Ising model on the ruby lattice, with J₁, J₂, J₃, J₄ and h

The infinite ruby lattice has sites (−1,−1), (2,−1), (1,1), (3,1), (−1,2), (1,3), repeated with periods (5,0) and (0,5), with metric R² = x² + xy + y². Each site has a spin σ = ±1, and H = Σ J σᵢσⱼ − Σ h σᵢ, counting each pair once, with couplings labelled by symmetry class.

class | R² | example | pairs per site
1 | 3 | (2,−1) to (1,1) | 1
2 | 4 | (1,1) to (3,1) | 1
3 | 7 | (4,−1) to (1,1) | 1
4 | 9 | (−2,1) to (1,1) | 1

Bound the ground-state energy per site, E₀, for (J₁, J₂, J₃, J₄, h) = (3, 2, 2, 1, 12), (5, 2, −1, −1, 11), (6, 3, −1, −1, 1), (5, −2, −1, 2, 2), (10, −5, 8, 8, 24) and (10, 4, 5, −3, 29).

With spatial averages M = ⟨σ⟩ and C = ⟨σᵢσⱼ⟩, the energy per site is E = J₁C₁ + J₂C₂ + J₃C₃ + J₄C₄ − hM. An inequality that holds in every state of a small cluster can be averaged over all the cluster's symmetry images. That makes it a linear constraint on these moments in any configuration, periodic or not. Below, a, b, c, … are the values on a cluster's sites, in order, and brackets give the classes of their pairs. Each step adds a constraint that the last optimum violates, and minimizes E again. The steps were picked from a wider search, with the final certificate known.

For (3, 2, 2, 1, 12), E = −12M + 3C₁ + 2C₂ + 2C₃ + C₄. Term by term, E ≥ −20 at the moments (M, C₁, C₂, C₃, C₄) = (1, −1, −1, −1, −1).
On the pair a (2,−1), b (1,1) [in class 1], L₁ = ⟨(1−a)(1−b)⟩ = 1 − 2M + C₁ ≥ 0. It was −2 at the last optimum; now linear programming gives E ≥ −14 at (1, 1, −1, −1, −1).
On (4,−1), (1,1) [in class 3], L₂ = ⟨(1−a)(1−b)⟩ = 1 − 2M + C₃ ≥ 0. It was −2; now E ≥ −10 at (1, 1, −1, 1, −1).
On (−2,1), (1,1) [in class 4], L₃ = ⟨(1−a)(1−b)⟩ = 1 − 2M + C₄ ≥ 0. It was −2; now E ≥ −8 at (1, 1, −1, 1, 1).
On (1,1), (3,1) [in class 2], L₄ = ⟨(1−a)(1−b)⟩ = 1 − 2M + C₂ ≥ 0. It was −2, but (0, −1, −1, −1, −1) still reaches −8.
On the equilateral triangle a (1,1), b (3,1), c (1,3) [all pairs in class 2], ⟨(a+b+c)²⟩ = 3 + 6C₂ ≥ 1, as the sum is odd, so L₅ = 1 + 3C₂ ≥ 0. It was −2; now E ≥ −20/3 at (1/3, −1/3, −1/3, −1/3, −1/3).
On the rectangle a (2,−1), b (4,−1), c (1,1), d (3,1) [ac, bd in class 1; ab, cd in 2; ad, bc in 3], ⟨(a+b+c+d−1)²⟩ = 5 − 8M + 4C₁ + 4C₂ + 4C₃ ≥ 1, so L₆ = 1 − 2M + C₁ + C₂ + C₃ ≥ 0. It was −2/3; now E ≥ −6 at (1/2, 0, 0, 0, 0).
The certificate is E + 6 = 2L₁ + L₂ + L₃ + L₄ + L₆, in which no term is negative. From above, a search of periodic cells suggests σ = −1 only at (6,−2), (−1,−1), (1,1), (4,2), (−3,4), (3,6), with periods (10,0), (0,10) (24-site cell). Per cell 12 of 24, 12 of 24, 12 of 24 and 12 of 24 pairs are antiparallel, which matches the optimum, so E₀ = −6.
Relative to the ordering energy (a uniformly random configuration’s energy minus this one’s), 6, the gap went 233%, 133%, 67%, 33%, 33%, 11%, 0, and dropping one constraint reopens it to 67% (L₁), 33% (L₂), 17% (L₃), 11% (L₄) or 11% (L₆). For general couplings the multipliers are (2J₁ − 2J₂ − 2J₃ − 2J₄ + h)/4 on L₁, (2J₃ + h − 2J₁ − 2J₂ − 2J₄)/4 on L₂, J₄ on L₃, (2J₂ + h − 2J₁ − 2J₃ − 2J₄)/4 on L₄ and (2J₁ + 2J₂ + 2J₃ + 2J₄ − h)/4 on L₆. Varying h alone, the proof holds for 8 ≤ h ≤ 16. Below 8 the structure is beaten by σ = −1 only at (−1,−1), (1,1), (2,4), (3,6), with periods (5,0), (−5,10) (12-site cell), with moments (1/3, −1/3, −1/3, 1/3, −1/3). Above 16 it is beaten by σ = +1 everywhere, with moments (1, 1, 1, 1, 1).

For (5, 2, −1, −1, 11), E = −11M + 5C₁ + 2C₂ − C₃ − C₄. With L₁ to L₆, E ≥ −8 at (1/3, −1/3, −1/3, 1, 1).
On a (1,3), b (−1,2), c (2,−1), d (3,1) [da in 2; ab, cd in 3; bc in 4], one of a = b, b = c, c = d, d ≠ a must fail. Their failure rates obey 2(1 − C₃)/2 + (1 − C₄)/2 + (1 + C₂)/2 ≥ 1, or L₇ = 2 + C₂ − 2C₃ − C₄ ≥ 0. It was −4/3; now E ≥ −22/3 at (1/3, −1/3, −1/3, 1/3, 1).
The certificate is E + 22/3 = 5L₁ + (1/2)L₄ + (1/3)L₅ + (1/2)L₇ + (1/2)(1 − C₄). Take σ = −1 only where 4x − y ≡ 1, 9, 12, 13 mod 15 (18-site cell). Per cell 12 of 18, 12 of 18, 6 of 18 and 0 of 18 pairs are antiparallel, which matches the optimum, so E₀ = −22/3.
Relative to the ordering energy, 22/3, the gap went 9.1%, 0, and dropping one constraint reopens it to 118% (L₁), 4.5% (L₄) or 9.1% (L₇). Dropping just L₅ costs nothing. As C₃ = 1/3 + (1/6)L₅ − (1/2)L₇ + (1/2)(1 − C₄), any configuration within ε of E₀ has 1/3 − ε ≤ C₃ ≤ 1/3 + ε.

For (6, 3, −1, −1, 1), E = −M + 6C₁ + 3C₂ − C₃ − C₄. With L₁ to L₇, E ≥ −25/3 at (0, −1, −1/3, 1/3, 1).
The certificate is E + 25/3 = (1/2)L₁ + (5/6)L₅ + (1/2)L₇ + (11/2)(1 + C₁) + (1/2)(1 − C₄). Take σ = −1 only where y ≡ 1, 4, 7, 8 mod 10 (12-site cell). Per cell 12 of 12, 8 of 12, 4 of 12 and 0 of 12 pairs are antiparallel, which matches the optimum, so E₀ = −25/3.
Relative to the ordering energy, 25/3, dropping one constraint reopens the gap to 14% (L₅) or 8.0% (L₇). Dropping just L₁ costs nothing. The simpler choice of σ = −1 only where x ≡ 2, 3 mod 5 (6-site cell) has moments (1/3, −1/3, −1/3, 1, −1/3), so the certificate's nonzero terms are 1 + C₁ = 2/3 and 1 − C₄ = 4/3, and it lies (11/2)·(2/3) + (1/2)·(4/3) = 13/3 above the lower bound.

For (5, −2, −1, 2, 2), E = −2M + 5C₁ − 2C₂ − C₃ + 2C₄. With L₁ to L₇, E ≥ −10 at (0, −1, 1, 1, −1).
On (−2,1), (1,1), (−1,2) [ac, bc in 1; ab in 4], (a+b+c)² ≥ 1 gives L₈ = 1 + 2C₁ + C₄ ≥ 0. It was −2; now E ≥ −6 at (1/3, −1/3, 1, 1, −1/3).
On (2,−1), (1,1), (3,1) [ab in 1; bc in 2; ac in 3], (a+b−c)² ≥ 1 gives L₉ = 1 + C₁ − C₂ − C₃ ≥ 0. It was −4/3; now E ≥ −14/3 at (1/3, −1/3, 1, −1/3, −1/3).
On a (2,−1), b (4,−1), c (1,1), d (3,1), e (−1,2), f (4,2), g (2,4), add these lines, whose means follow the arrows:
  −(a + c + e + f) → −4M
  2(ac + ce) + bd + df → 6C₁
  −(cd + fg) − 2ab → −4C₂
  −(ad + bc + dg) → −3C₃
  2ae + bf → 3C₄
  cg − de → 0, in a further class 6, with R² = 13
  eg − be → 0, in a further class 7, with R² = 19
Over 2⁷ states the least sum is −6, so L₁₀ = 6 − 4M + 6C₁ − 4C₂ − 3C₃ + 3C₄ ≥ 0. It was −4/3; now E ≥ −22/5 at (1/5, −3/5, 1, −3/5, 1/5).
The certificate is E + 22/5 = (3/5)L₁ + (7/5)L₈ + (2/5)L₉ + (1/5)L₁₀ + (4/5)(1 − C₂). Take σ = −1 only at (−1,−8), (4,−8), (11,−7), (−3,−6), (−1,−6), (2,−6), (4,−6), (−7,−4), (6,−4), (8,−4), (11,−4), (−1,−3), (6,−2), (11,−2), (−3,−1), (−1,−1), (−7,1), (1,1), (3,1), (6,1), (8,1), (11,1), (1,3), (6,3), (11,3), (−6,4), (−4,6), (−2,6), (−1,7), (4,7), (9,7), (−4,8), (−3,9), (−1,9), (2,9), (4,9), (7,9), (9,9), (−7,11), (11,11), with periods (20,0), (0,20) (96-site cell). Per cell 76 of 96, 2 of 96, 76 of 96 and 40 of 96 pairs are antiparallel, and the moments are (1/6, −7/12, 23/24, −7/12, 1/6), so −22/5 ≤ E₀ ≤ −17/4. The gap, (3/5)·(1/12) + (2/5)·(1/24) + (1/5)·(1/4) + (4/5)·(1/24) = 3/20, comes from L₁ = 1/12, L₉ = 1/24, L₁₀ = 1/4 and 1 − C₂ = 1/24. The search did not close it.
Relative to the ordering energy, 17/4, the gap went 135%, 41%, 9.8%, 3.5%, and dropping one constraint widens it to 41% (L₈), 9.8% (L₉) or 9.8% (L₁₀). Dropping just L₁ costs nothing. The simpler choice of σ = −1 only at (4,−6), (6,−4), (−6,−3), (−1,−3), (−6,−1), (−3,−1), (−1,−1), (7,−1), (1,1), (3,1), (−6,2), (1,3), (−6,4), (7,4), (−4,6), (−2,6), (1,6), (3,6), (−4,8), (1,8), with periods (15,0), (0,15) (54-site cell) has moments (7/27, −13/27, 23/27, −13/27, −1/27), so the certificate's nonzero terms are L₉ = 4/27 and 1 − C₂ = 4/27, and it lies (2/5)·(4/27) + (4/5)·(4/27) = 8/45 above the lower bound.

For (10, −5, 8, 8, 24), E = −24M + 10C₁ − 5C₂ + 8C₃ + 8C₄. With L₁ to L₁₀, E ≥ −107/5 at (1/5, −1/5, 1, −3/5, −3/5).
On (1,1), (4,2), (1,3) [ac in 2; bc in 3; ab in 6], (b+c−a)² ≥ 1 gives 1 − C₂ + C₃ − C₆ ≥ 0. On (1,−2), (1,1), (3,1) [bc in 2; ab in 4; ac in 7], (a+b−c)² ≥ 1 gives 1 − C₂ + C₄ − C₇ ≥ 0. On a (4,−1), b (1,1), c (−1,2), d (2,4) [bc in 1; ab in 3; bd in 6; ac, ad, cd in 7], ⟨(a+b+c+d−1)²⟩ = 5 − 8M + 2C₁ + 2C₃ + 2C₆ + 6C₇ ≥ 1, so 2 − 4M + C₁ + C₃ + C₆ + 3C₇ ≥ 0. Adding these three with weights 1, 3 and 1 cancels C₆ and C₇ and leaves L₁₁ = 6 − 4M + C₁ − 4C₂ + 2C₃ + 3C₄ ≥ 0. It was −2; now E ≥ −20 at (1/3, −1/3, 2/3, −1/3, −1/3).
The certificate is E + 20 = (11/4)L₁ + (11/2)L₂ + (5/4)L₃ + 3L₈ + (5/4)L₁₁. Take σ = −1 only at (−1,−3), (−3,−1), (−1,−1), (1,1), (3,1), (1,3), (−3,4), (3,6), with periods (10,0), (0,10) (24-site cell). Per cell 16 of 24, 4 of 24, 16 of 24 and 16 of 24 pairs are antiparallel, which matches the optimum, so E₀ = −20.
Relative to the ordering energy, 20, the gap went 7.0%, 0, and dropping one constraint reopens it to 6.1% (L₂), 6.3% (L₃), 7.5% (L₈) or 7.0% (L₁₁). Dropping just L₁ costs nothing. For general couplings the multipliers are (4J₁ − 5J₂ − 8J₃ − 8J₄ + 4h)/12 on L₁, (J₂ + 2J₃)/2 on L₂, (5J₂ + 8J₄ + 2h − 4J₁ − 4J₃)/12 on L₃, (2J₁ + 2J₂ + 2J₃ + 2J₄ − h)/6 on L₈ and −J₂/4 on L₁₁. Varying h alone, the proof holds for 33/2 ≤ h ≤ 42. Above 42 the structure is beaten by σ = −1 only at (−1,−3), (−3,−1), (−1,−1), (1,1), (3,1), (1,3), with periods (10,0), (0,10) (24-site cell), with moments (1/2, 0, 1, 0, 0).

For (10, 4, 5, −3, 29), E = −29M + 10C₁ + 4C₂ + 5C₃ − 3C₄. With L₁ to L₁₁, E ≥ −35/2 at (1/2, 0, 0, 0, 1).
On a (2,−1), b (4,−1), c (1,1), d (3,1), e (−1,2), f (4,2), g (1,3), k (2,4), add:
  −(b + e) − 2(a + f) − 3(c + d + g + k) → −18M
  ac + df + gk → 3C₁
  2ab + cd + cg + dg + fk → 6C₂
  2eg + ad + bc + dk + fg → 6C₃
  −2(ae + bf) → −4C₄
  ck − ag → 0, in class 6
  ek − af → 0, in class 7
Over 2⁸ states the least sum is −11, so L₁₂ = 11 − 18M + 3C₁ + 6C₂ + 6C₃ − 4C₄ ≥ 0. It was −2; now E ≥ −49/3 at (1/3, −1/3, 1/3, −1/3, 1).
The certificate is E + 49/3 = (31/4)L₁ + L₂ + (1/2)L₆ + (7/12)L₁₂ + (2/3)(1 − C₄). Take σ = −1 only where 4x − y ≡ 2, 4, 7, 14 mod 15 (18-site cell). Per cell 12 of 18, 6 of 18, 12 of 18 and 0 of 18 pairs are antiparallel, which matches the optimum, so E₀ = −49/3.
Relative to the ordering energy, 49/3, the gap went 7.1%, 0, and dropping one constraint reopens it to 30% (L₁), 4.1% (L₂), 2.0% (L₆) or 7.1% (L₁₂). As C₂ = 1/3 − (1/2)L₁ − L₂ + (1/6)L₁₂ − (2/3)(1 − C₄), any configuration within ε of E₀ has 1/3 − ε ≤ C₂ ≤ 1/3 + (2/7)ε.

The searches whose results were kept took 1 s.